A one-dimensional cluster A₂B₂ with contact forces

The real line holds two bosons A of mass 9 and two bosons B of mass 2. H = Σpᵢ²/2mᵢ + Σgᵢⱼδ(xᵢ − xⱼ) over six pairs (ħ = 1), where g(AA) = 2, g(AB) = −3 and g(BB) = −3. Is A₂B₂ stable, and where is the bottom E of its spectrum?

Decimal bounds, including those on the margin of stability, are rounded outwards (lower ones down, upper ones up). Percentages come from the printed bounds.

A pair of reduced mass μ has the cusp exp(−κ|x|), with κ = −μg: κ(AA) = −2 × 9/2 = −9, κ(AB) = 3 × 18/11 = 54/11 and κ(BB) = 3 × 1 = 3. So AB is bound at −½ × 54/11 × 3 = −81/11 and B₂ is bound at −½ × 3 × 3 = −9/2.

Hall–Post: the internal kinetic energy is the sum of the pairs' relative ones with weights (mᵢ + mⱼ)/22, and each weight divides that pair's energy. Dropping the AA repulsion leaves E ≥ −4 × (81/11)/(1/2) − (9/2)/(2/11) = −3681/44 ≥ −83.6591.

Barta: E is at least the least Hψ/ψ of any positive ψ. The product ψ of the six cusps cancels every δ, and decays in each gap at the rate a = Σκ of the pairs spanning it. With vᵢ = −∂ᵢ ln ψ/mᵢ, the four orderings up to reflection have
ordering | a | v | Hψ/ψ = −Σ½mv² | probability
AABB | 9/11, 216/11, 141/11 | −1/11, −23/11, 75/22, 141/22 | −9/242 − 4761/242 − 5625/484 − 19881/484 = −1593/22 | 0.0215
ABAB | 9/11, 42/11, 141/11 | −1/11, −3/2, −1, 141/22 | −9/242 − 9/4 − 9/2 − 19881/484 = −1053/22 | 0.1104
ABBA | 9/11, 42/11, 9/11 | −1/11, −3/2, 3/2, 1/11 | −9/242 − 9/4 − 9/4 − 9/242 = −1107/242 | 0.8646
BAAB | 141/11, 42/11, 141/11 | −141/22, 1, −1, 141/22 | −19881/484 − 9/2 − 9/2 − 19881/484 = −22059/242 | 0.0035
The least value, in BAAB, proves E ≥ −22059/242 ≥ −91.1529. The probabilities go as 1/Πa, halved for ABBA and BAAB with no separate mirror image, and averaging with their unrounded values gives E ≤ −11.1135.

The v need not be a gradient. Squaring ∂ᵢ + mᵢvᵢ proves E ≥ −max Σ½mv² whenever the separation speeds of two neighbours, before and after their exchange, add up to at least −2g: −4 for AA, 6 for AB and 6 for BB. The optimum rounds to this, with v reversed and negated in mirror images.
ordering | v | Σ½mv²
AABB | 0, −1.76, 2.46, 5.46 | 49.8024
ABAB | −1.65, −1.17, 0.61, 5.87 | 49.7515
ABBA | −2.24, −1.5, 1.5, 2.24 | 49.6584
BAAB | −4.52, 1, −1, 4.52 | 49.8608
In AABB, for instance, AA has 2 × (−1.76) = −3.52, AB has 4.22 + 1.78 = 6 with ABAB and BB has 2 × 3 = 6. Hence E ≥ −49.8608.

For an upper bound, let the rate in a gap depend freely on the two groups that it separates: a = 9.8 for A–AB₂, 11.4 for B–A₂B, 18.3 for A₂–B₂ and 12 for AB–AB.
ordering | probability, rounded to sum to 1 | v | Σ½mv² | contacts Σga
AABB | 0.2459 | −49/45, −17/18, 3.45, 5.7 | 53.74 | 19.6 − 54.9 − 34.2 = −69.5
ABAB | 0.3749 | −49/45, −1.1, 1/15, 5.7 | 39.06 | −29.4 − 36 − 34.2 = −99.6
ABBA | 0.2181 | −49/45, −1.1, 1.1, 49/45 | 13.09 | −29.4 − 36 − 29.4 = −94.8
BAAB | 0.1611 | −5.7, −1/15, 1/15, 5.7 | 65.02 | −34.2 + 24 − 34.2 = −44.4
The unrounded entries give E ≤ −41.0690, and sums of 3, 8 and 24 such functions, with identical particles told apart and then symmetrized, give −42.3050, −43.2433 and −43.4256 (1.3 s).

Against E ≤ −43.4256, relative gaps are 93% for Hall–Post, 110% for Barta and 15% for the unrounded v, whose bound is −49.7885 (9 ms). Dropping the AA repulsion lowers that to −55.199. Uncertified, the optimum's multipliers (and the trial state) give probability 0.312 (0.384) to ABAB, 0.340 (0.270) to AABB and 0.257 (0.176) to BAAB, the trial state's three likeliest orderings, while ⟨δ⟩ is 0.01 (3.37) for AA, 6.85 (6.38) for AB and 5.81 (5.58) for BB.

The same bound on the fragments gives thresholds of at least −25.7147 for A + AB₂, at least −17.3883 for B + A₂B, −162/11 for AB + AB and −9/2 for A₂ + B₂. So A₂B₂ is stable, by at least 17.7109, or about 41% of |E|.